The vorticity at which a superconducting disc nucleates in a non-uniform field

The linearized Ginzburg–Landau operator H = (−i∇ − A)² acts on the continuum disc r < 1, with ∂ψ/∂r = 0 at r = 1. The field is B = 4r², plus a line of 2/3 flux quanta at the centre, where ψ vanishes, so A_φ = (2/3)/r + r³. Which angular factor e^(imφ) has the lowest level E, and what is E?

Bounds are rounded outwards (lower ones down, upper ones up). Gaps come from the printed numbers.

The enclosed flux is Φ = 2/3 + r⁴ quanta, and sector m has the potential (m − Φ)²/r². Since 2/3 ≤ Φ ≤ 5/3, any m < 0 or m > 2 has a higher potential everywhere than the nearer of those two, and can't be lowest. Put x = r² and write the radial function as r^|m − 2/3| f(x). For f > 0 obeying the boundary conditions, a sector's lowest level lies within the range of Hf/f (Barta). When its numerator and denominator are expanded in x^j(1 − x)^(n − j), with n the larger degree, Hf/f is a weighted mean of the ratios of their coefficients. Numerical solutions suggest separating the sectors at 2.1.

m = 1: Hf = [−12x f″ − 16f′ − (2x − 3x³)f]/3, with f′(1) = −(1/6)f(1).
  f = 7 − x, f′ = −1,
  Hf/f = (16 − 14x + 2x² + 21x³ − 3x⁴)/(21 − 3x).
The ratios are 16/21 ≈ 0.76, 50/81 ≈ 0.62, 56/117 ≈ 0.48, 47/75 ≈ 0.63, 22/18 ≈ 1.22, all below 2.1.

m = 0: Hf = [−12x f″ − 20f′ + (4x + 3x³)f]/3, with f′(1) = −(1/3)f(1).
  f = 9 − 4x + x², f′ = −4 + 2x,
  Hf/f = (80 − 28x − 16x² + 31x³ − 12x⁴ + 3x⁵)/(27 − 12x + 3x²).
The ratios are 80/27 ≈ 2.96, 372/123 ≈ 3.02, 672/225 ≈ 2.99, 615/207 ≈ 2.97, 290/96 ≈ 3.02, 58/18 ≈ 3.22, all above 2.1.

m = 2: Hf = [−12x f″ − 28f′ − (8x − 3x³)f]/3, with f′(1) = −(2/3)f(1).
  f = 5 − 2x, f′ = −2,
  Hf/f = (56 − 40x + 16x² + 15x³ − 6x⁴)/(15 − 6x).
The ratios are 56/15 ≈ 3.73, 184/54 ≈ 3.41, 232/72 ≈ 3.22, 151/42 ≈ 3.60, 41/9 ≈ 4.56, all above 2.1.

So the ground state has m = 1. Polynomials fitted to flatten Hf/f about the numerical energies, checked exactly, for it and for m = 0, which lies about 2.29 higher:
degree | E ≥ | E ≤ | m = 0 level ≥ | ≤ | E's gap/splitting | seconds
3 | 0.722 | 0.770 | 3.015 | 3.061 | 0.021 | 0.01
4 | 0.7451 | 0.7481 | 3.0368 | 3.0408 | 0.0013 | 0.01
6 | 0.746619 | 0.746667 | 3.038846 | 3.038858 | 2.1e-5 | 0.02
8 | 0.746642834 | 0.746642933 | 3.038851763 | 3.038851837 | 4.3e-8 | 0.02

The candidate sectors' lowest levels are about 3.039 (m = 0), 0.747 (m = 1) and 3.756 (m = 2).

The lowest sector as B is scaled, with the flux line fixed:
factor | m | lower | upper
0.3 | 1 | 0.7440 | 0.7441
0.55 | 1 | 0.7131 | 0.7132
0.85 | 1 | 0.7228 | 0.7229
1 | 1 | 0.7466 | 0.7467
1.1 | 1 | 0.7694 | 0.7695
So E is lower at factor 0.55 than at 0.3, although the field is stronger.